A ring of 24 squares around 1/6 of a flux quantum

A B C D · E F
G ○ ○ H I J K
L ○ ○ M N O P
Q R S T U V ·
W X · · · · ·

A flux f = 1/6 threads the hole ○, and the lettered unit squares are field-free, with Neumann walls. Bound the lowest eigenvalue λ₁ of the continuum magnetic Laplacian.

Bounds, including those on the difference between two levels, are rounded outwards (lower ones down, upper ones up). Gaps and that difference come from the printed bounds.

For an upper bound, let ψ have constant modulus, and let its phase change only across the strips from the hole to the outside: B, C, G, L and S of length 1; RX of length 2; HIJK and MNOP of length 4. They add like resistors, to Σ1/length = 6, so λ₁ ≤ (π/3)²/(24×6) ≤ 0.00762.

From below, split ψ into its means on the squares and a remainder, which costs at least π². That gives 1/λ₁ ≤ 1/a + 1/π², where a is the lowest level of the squares' graph Laplacian, with the phase π/3 on QR and WX. Less 0.00405, that matrix has these Gaussian pivots:

square | neighbours | diagonal | pivot
A | B G | 1.99595 | 1.996
B | A C | 1.99595 | 1.495
C | B D | 1.99595 | 1.327
D | C H | 1.99595 | 1.242
E | F J | 1.99595 | 1.996
F | E K | 1.99595 | 1.495
G | A L | 1.99595 | 1.191
H | D I M | 2.99595 | 2.156
I | H J N | 2.99595 | 2.532
J | E I K O | 3.99595 | 2.932
K | F J P | 2.99595 | 1.719
L | G Q | 1.99595 | 1.140
M | H N T | 2.99595 | 2.424
N | I M O U | 3.99595 | 2.914
O | J N P V | 3.99595 | 3.015
P | K O | 1.99595 | 0.828
Q | L R W | 2.99595 | 2.112
R | Q S X | 2.99595 | 2.522
S | R T | 1.99595 | 1.600
T | M S U | 2.99595 | 1.815
U | N T V | 2.99595 | 1.665
V | O U | 1.99595 | 0.281
W | Q X | 1.99595 | 1.341
X | R W | 1.99595 | 0.00014

All 24 are positive, so a > 0.00405 and λ₁ ≥ 0.00404. On Crouzeix–Raviart triangles of diameter h:

h | edges | Liu's bound | linear Ritz | gap/Ritz | time
1 | 161 | 0.00440 | 0.00532 | 17% | 20 ms
1/2 | 610 | 0.00464 | 0.00501 | 7.4% | 50 ms
1/4 | 2372 | 0.00474 | 0.00489 | 3.1% | 90 ms
1/8 | 9352 | 0.004786 | 0.004845 | 1.2% | 0.3 s

Given Liu's bound on a higher level, Lehmann–Goerisch with quartic elements encloses two.

f | graph bound | given | λ₁ | λ₂ | strips' bound
1/10 | 0.00147 | λ₃ ≥ 0.272 | 0.001761 to 0.001762 | 0.1176 to 0.1177 | π²/3600 ≤ 0.00275
1/6 | 0.00404 | λ₃ ≥ 0.272 | 0.004814 to 0.004815 | 0.1117 to 0.1118 | π²/1296 ≤ 0.00762
1/5 | 0.00576 | λ₃ ≥ 0.272 | 0.006850 to 0.006851 | 0.1079 to 0.1080 | π²/900 ≤ 0.0110
3/10 | 0.0121 | λ₃ ≥ 0.271 | 0.01453 to 0.01454 | 0.09491 to 0.09492 | π²/400 ≤ 0.0247
2/5 | 0.0191 | λ₃ ≥ 0.271 | 0.02283 to 0.02284 | 0.08245 to 0.08246 | π²/225 ≤ 0.0439
9/20 | 0.0217 | λ₃ ≥ 0.271 | 0.02585 to 0.02586 | 0.07828 to 0.07830 | 9π²/1600 ≤ 0.0556
1/2 | 0.0227 | λ₃ ≥ 0.271 | 0.02700 to 0.02701 | 0.07674 to 0.07675 | π²/144 ≤ 0.0686

At f = 1/2 they avoid crossing by 0.0497 to 0.0498, and the lower quartic state has these probabilities, in percent and uncertified:

 0.2  0.8  2.1  3.5    ·  7.2  7.5
<0.1    ○    ○  4.7  5.9  6.9  7.3
 0.5    ○    ○  5.2  6.0  6.7  7.1
 1.4  2.2  3.5  5.0  5.9  6.5    ·
 1.8  2.1    ·    ·    ·    ·    ·